One electron in B₂He₂¹³⁺, with neighbouring nuclei 0.5 bohr apart

Nuclei of charges 5, 2, 5 and 2 are fixed in order round a rhombus of side 0.5 bohr, starting at a 120° corner. In atomic units and in the continuum, an electron has h = −∇²/2 − Σ Zₖ/rₖ. Bound its lowest level E.

Final and intermediate bounds are rounded outwards (lower ones down, upper ones up), with their coefficients and those of P rounded in the safe direction and distances between nuclei down. Gaps come from the printed bounds.

1. The united atom. With kinetic shares 5/14, 1/7, 5/14, 1/7, h is an average of atoms of charge 14, so E ≥ −14²/2 = −98.

2. One function on each nucleus. With K = (κ² − ∇²)/2, each 1/rₖ is K/κ on e^(−κrₖ) and at most K/(2κ) on its K-orthogonal complement (Coulomb Sturmians). In K's inner product their normalized overlap is S = (1 + κd)e^(−κd) at distance d. So h's nth level is at least −κ²/2 if Σ Zₖ + λₙ ≤ 2κ, where λₙ is the nth largest eigenvalue of SₖₗZₗ.
At κ = 9.67, S is at most 0.0464 (d = 0.5) and 0.0022 (d = 0.5√3), and λ₁ is at most the largest row sum with the weights 1, 0.14, 1, 0.14:
nuclei 1 and 3: 5 + 5.56·0.0464 ≤ 5.258
nuclei 2 and 4: 2 + (10·0.0464 + 0.28·0.0022)/0.14 ≤ 5.319
As 14 + 5.319 ≤ 2·9.67, E ≥ −9.67²/2 ≥ −46.76.

3. Sharing between pairs of nuclei. Take a charge 5 from each end of 1–3 and a charge 2 from each end of 2–4, and share the kinetic energy in proportion to charge. That makes h an average of diatomics h′ with charges 7 and 7. Rounding a length down only lowers the lowest level of h′ (Lieb and Simon). Let R be a diatomic's length, and r₁ and r₂ the distances to its ends. Put ξ = (r₁ + r₂)/R, η = (r₂ − r₁)/R, x = η² and ψ = (ξ + c)^σ·e^(−pξ)P(x), with σ = 14R/(2p) − 1. Then h′ψ/ψ + 2p²/R² = (GP/P − f)/(2r₁r₂), where y = 1/(ξ + c),
f = σ[2pc + σ + 1 − 2(p(c² − 1) + cσ)y + (σ − 1)(c² − 1)y²] and GP = (1 − x)(p²P − 2P′ − 4xP″) + 4xP′.
By Barta's inequality, P > 0 and GP ≥ P·max f prove that h′ is at least −2p²/R². P comes from the power series, and a polynomial is nonnegative on [0, 1] if its coefficients' running sums are.
R = 0.5, p = 2.28: σ = 7/4.56 − 1 ≈ 0.53509, and c = 0.89 gives f ≤ 2.994 − 0.002y + 0.052y² ≤ 3.008 for 0 < y ≤ 1/1.89. P = 1 + 1.095x + 0.314x² + 0.042x³ has GP − 3.008P = 0.0004 + 0.002088x + 0.0155376x² + 0.2236992x³ − 0.2183328x⁴, with running sums 0.0004, 0.002488, 0.0180256, 0.2417248, 0.023392. So h′ ≥ −2·2.28²/0.5² ≥ −41.59.
R = 0.866, p = 3.53: σ = 12.124/7.06 − 1 ≈ 0.71728, and c = 0.9 gives f ≤ 5.790 + 0.037y + 0.039y² ≤ 5.821 for 0 < y ≤ 1/1.9. P = 1 + 3.3199x + 2.4585x² + 0.8041x³ + 0.1514x⁴ has GP − 5.821P = 0.0001 + 0.00030401x + 0.00225224x² − 0.00217906x³ + 1.88627117x⁴ − 1.88658026x⁵, with running sums 0.0001, 0.00040401, 0.00265625, 0.00047719, 1.88674836, 0.0001681. So h′ ≥ −2·3.53²/0.866² ≥ −33.24.
Hence E ≥ −(5/7)·41.59 − (2/7)·33.24 = −27443/700 ≥ −39.21.

4. A ball around each nucleus. For any vector field F, −∇² ≥ div F − F². Take F outward, of size Z(1 − x²) with x = r/a, in disjoint balls of radius a, and zero outside. In a ball that leaves the potential −W, with W ≤ Z²(1 − x²)²/2 + 2Zx/a + Σ Zₖ/(dₖ − ax), summed over the other nuclei at distances dₖ. That sum is convex, so it lies below its chord. The resulting quartic is convex for x ≥ 0.6, and below that x² − x⁴/2 ≥ 0.82x². Outside the balls the attraction is harmonic, so it peaks on a surface, where it's below W. Hence E ≥ −max W.
Nuclei 1 and 3, a = 0.25: the chord runs from 9/0.5 = 18 to 9/0.25 = 36, so
W ≤ 30.5 + 58x − 25x² + 25x⁴/2 ≤ max(30.5 + 0.6·58 − 0.36·20.5, 76) = 76.
Nuclei 2 and 4, a = 0.25: the chord runs from 10/0.5 + 2/0.866 ≤ 22.31 to 10/0.25 + 2/0.616 ≤ 43.25, so
W ≤ 24.31 + 36.94x − 4x² + 2x⁴ ≤ max(24.31 + 0.6·36.94 − 0.36·3.28, 59.25) = 59.25.
So E ≥ −76.

5. A trial state. Put (3 + 3s + s²)e^(−s) at the centre of charge, with s = 8.3r. Its kinetic energy is (3/22)·8.3², and its potential is 8.3·v(s), with v = 1/s − (1/s + 148/99 + 98s/99 + 4s²/11 + 2s³/27 + 2s⁴/297)e^(−2s).
Charge 10 at distance 0.25: s = 2.075 and v ≥ 0.38129.
Charge 4 at distance 0.5√(3/4): s ≤ 3.5941 and v ≥ 0.26721.
So E ≤ (3/22)·8.3² − 8.3·(10·0.38129 + 4·0.26721) ≤ −31.12.

Result: −39.21 ≤ E ≤ −31.12. Relative to the trial state's total binding, 31.12, the gaps are 215% (united atom), 50.3% (Sturmians), 26.0% (pairs of nuclei) and 144% (balls). A Gaussian basis gives −33.42 (uncertified), 5.79 above the lower bound and 2.3 below the upper. The nuclei repel by 65/0.5 + 4/(0.5√3) ≥ 134.61, so the total is at least 95.4, above the −25/2 of separated nuclei.

Second case. Nuclei of charges 5, 2, 5 and 2 are fixed in order round a rhombus of side 0.8 bohr, starting at a 120° corner.

1. The united atom. As in the last case.

2. One function on each nucleus.
At κ = 9.54, S is at most 0.0042 (d = 0.8) and 0.0001 (d = 0.8√3), and λ₁ is at most the largest row sum with the weights 1, 0.014, 1, 0.014:
nuclei 1 and 3: 5 + 5.056·0.0042 ≤ 5.022
nuclei 2 and 4: 2 + (10·0.0042 + 0.028·0.0001)/0.014 ≤ 5.001
As 14 + 5.022 ≤ 2·9.54, E ≥ −9.54²/2 ≥ −45.51.

3. A ball around each nucleus.
Nuclei 1 and 3, a = 0.4: the chord runs from 9/0.8 = 11.25 to 9/0.4 = 22.5, so
W ≤ 23.75 + 36.25x − 25x² + 25x⁴/2 ≤ max(23.75 + 0.6·36.25 − 0.36·20.5, 47.5) = 47.5.
Nuclei 2 and 4, a = 0.4: the chord runs from 10/0.8 + 2/1.385 ≤ 13.95 to 10/0.4 + 2/0.985 ≤ 27.04, so
W ≤ 15.95 + 23.09x − 4x² + 2x⁴ ≤ max(15.95 + 0.6·23.09 − 0.36·3.28, 37.04) = 37.04.
So E ≥ −47.5.

4. A trial state. Put e^(−s) at nucleus 1, with s = 5r. Its kinetic energy is (1/2)·5², and its potential is 5·v(s), with v = 1/s − (1/s + 1)e^(−2s).
Charge 5 at the centre: v = 1.
Charge 9 at distance 0.8: s = 4 and v ≥ 0.24958.
So E ≤ (1/2)·5² − 5·(5 + 9·0.24958) ≤ −23.73.

Result: −45.51 ≤ E ≤ −23.73. Relative to the trial state's total binding, 23.73, the gaps are 313% (united atom), 91.8% (Sturmians) and 100% (balls). A Gaussian basis gives −25.18 (uncertified). The nuclei repel by 65/0.8 + 4/(0.8√3) ≥ 84.13, so the total is at least 38.62, above the −25/2 of separated nuclei.

Third case. Nuclei of charges 5, 2, 5 and 2 are fixed in order round a rhombus of side 1.2 bohr, starting at a 120° corner.

1. The united atom. As in the last case.

2. A ball around each nucleus.
Nuclei 1 and 3, a = 0.6: the chord runs from 9/1.2 = 7.5 to 9/0.6 = 15, so
W ≤ 20 + 24.17x − 25x² + 25x⁴/2 ≤ max(20 + 24.17²/(4·20.5), 31.67) = 31.67.
Nuclei 2 and 4, a = 0.6: the chord runs from 10/1.2 + 2/2.078 ≤ 9.296 to 10/0.6 + 2/1.478 ≤ 18.02, so
W ≤ 11.296 + 15.40x − 4x² + 2x⁴ ≤ max(11.296 + 0.6·15.40 − 0.36·3.28, 24.696) ≤ 24.70.
So E ≥ −31.67.

3. A trial state. Put e^(−s) at nucleus 1, with s = 5r. Its kinetic energy is (1/2)·5², and its potential is 5·v(s), with v = 1/s − (1/s + 1)e^(−2s).
Charge 5 at the centre: v = 1.
Charge 9 at distance 1.2: s = 6 and v ≥ 0.16665.
So E ≤ (1/2)·5² − 5·(5 + 9·0.16665) ≤ −19.99.

Result: −31.67 ≤ E ≤ −19.99. Relative to the trial state's total binding, 19.99, the gaps are 390% (united atom) and 58.4% (balls). The nuclei repel by 65/1.2 + 4/(1.2√3) ≥ 56.09, so the total is at least 24.42, above the −25/2 of separated nuclei.